Band bottom of a base-centred orthorhombic array of quantum dots with space group Cmcm

A particle in the infinite continuum has H = −∇²/(4π²) + V. The cell is spanned by perpendicular vectors of lengths 1, 1.25 and 1.5, with the extra translation (1/2, 1/2, 0). With centres in fractional coordinates, V = −4 in cubes of side 0.56 (parallel to the axes) centred at (0, 0.45, 1/4) and (0, 0.55, 3/4); and V = 0 elsewhere. Bound its least energy E₀.

Bounds are rounded outwards (lower ones down, upper ones up), and each term in a sum's upper bound is rounded up. Percentage widths come from the printed numbers.

The cubes fill f = 4×0.56³/1.875 ≈ 0.37465 of the cell. So ⟨V⟩ ≈ −1.4986, its variance is σ² ≈ 3.749, and −4 ≤ E₀ ≤ −1.49. Wave vectors are listed in the reciprocal basis, so exp(2πi G·r) is periodic for integers G = (h, j, l) with h + j even, and |G|² = h² + 0.64j² + (4/9)l². The ground state is periodic, and every wave but the constant has kinetic energy t = |G|² ≥ 4/9. Temple's bound fails, since 4/9 − 4 doesn't exceed ⟨V⟩. Capping all those t at 4/9 lowers H to 4/9 + V minus 4/9 times the projector on the constant. So E is a lower bound if 4/9 + V − E is positive, with harmonic mean at least 4/9. At E = −3.74 that mean is 1/(0.37465/(4/9 − 0.26) + 0.62535/(4/9 + 3.74)) ≈ 0.459.

The Fourier coefficients are V(G) = V f F S, where F is the product of sin x/x at x = π × side × each Cartesian component of G, and S is the mean of exp(−2πi G·r) over the centres. Let w sum |V(G)|² over a set of equivalent G, so that by Parseval the w total σ². Among the first shells, it vanishes for (0, 0, 1) and (0, 0, 3). Off the constant, H ≥ t − 4, so by the Schur complement any E below −32/9 with Σ w/(t − 4 − E) ≤ ⟨V⟩ − E is a lower bound. Try E = −3.56, with F and w calculated from unrounded values:

G | count | t | F | S | w | w/(t − 0.44) ≤
(1, 1, 0) | 4 | 1.64 | 0.391 | −0.951 | 1.245 | 1.038
(0, 0, 2) | 2 | 16/9 | 0.305 | −1 | 0.4167 | 0.312
(1, 1, 1) | 8 | 469/225 | 0.308 | −0.309 | 0.162 | 0.099
(0, 2, 0) | 2 | 2.56 | 0.114 | 0.809 | 0.0382 | 0.019
(0, 2, 1) | 4 | 676/225 | 0.090 | 0.588 | 0.0249 | 0.010
(1, 1, 2) | 8 | 769/225 | 0.119 | 0.951 | 0.2310 | 0.078
(2, 0, 0) | 2 | 4 | −0.105 | 1 | 0.0492 | 0.014

The remaining 1.58, or 42% of σ², has t ≥ 976/225 and adds at most 0.406. The total, 1.976, is under ⟨V⟩ − E ≥ 2.061, so E₀ ≥ −3.56, which beats −3.74.

Now keep all waves below t = Λ, and write [g] for a function's matrix in them. Schur's bound subtracts ([V²] − [V]²)/(Λ − 4 − E) from [V]. Capping the kinetic energy at Λ replaces [V] by [1/(Λ + V − E)]⁻¹ − Λ + E, since a positive g is at least [1/g]⁻¹. Either way, E is a lower bound if t plus that matrix has no eigenvalue below E.

waves | Λ | Ritz (upper) | Schur | capped | width/(⟨V⟩ − E₀) | time
1 | 4/9 | −1.49 | −4.72 | −3.74 | 188% | 7 ms
17 | 2.56 | −2.40 | −3.61 | −2.98 | 48% | 7 ms
43 | 5.64 | −2.64 | −2.87 | −2.80 | 13% | 11 ms
157 | 11.4 | −2.687 | −2.741 | −2.731 | 3.7% | 49 ms
399 | 21.9 | −2.692 | −2.716 | −2.713 | 1.8% | 0.3 s
983 | 40.3 | −2.6968 | −2.7056 | −2.7051 | 0.69% | 2.7 s

So −2.7051 ≤ E₀ ≤ −2.6968. The table's percentages take ⟨V⟩ − E₀ as 1.1982. From 157 waves on, the width falls about as Λ^−1.3. The Ritz state has kinetic energy 0.78, and 87% of its weight in the cubes, which fill 37%.

Second-order perturbation theory has Σw/t ≈ 0.759 + 0.234 + 0.078 + 0.015 + 0.008 + 0.068 + 0.012, plus at most 0.365. Its energy, in [−3.04, −2.67], isn't placed on either side of E₀ by these bounds.

At other strengths:

V scaled by | ⟨V⟩ | capped, one wave | E₀ from 399 waves
−1 | 1.50 | 0.15 | [0.727, 0.744]
0.25 | −0.37 | −0.78 | [−0.463, −0.460]
1 | −1.50 | −3.74 | [−2.713, −2.692]
4 | −5.99 | −15.73 | [−14.232, −14.145]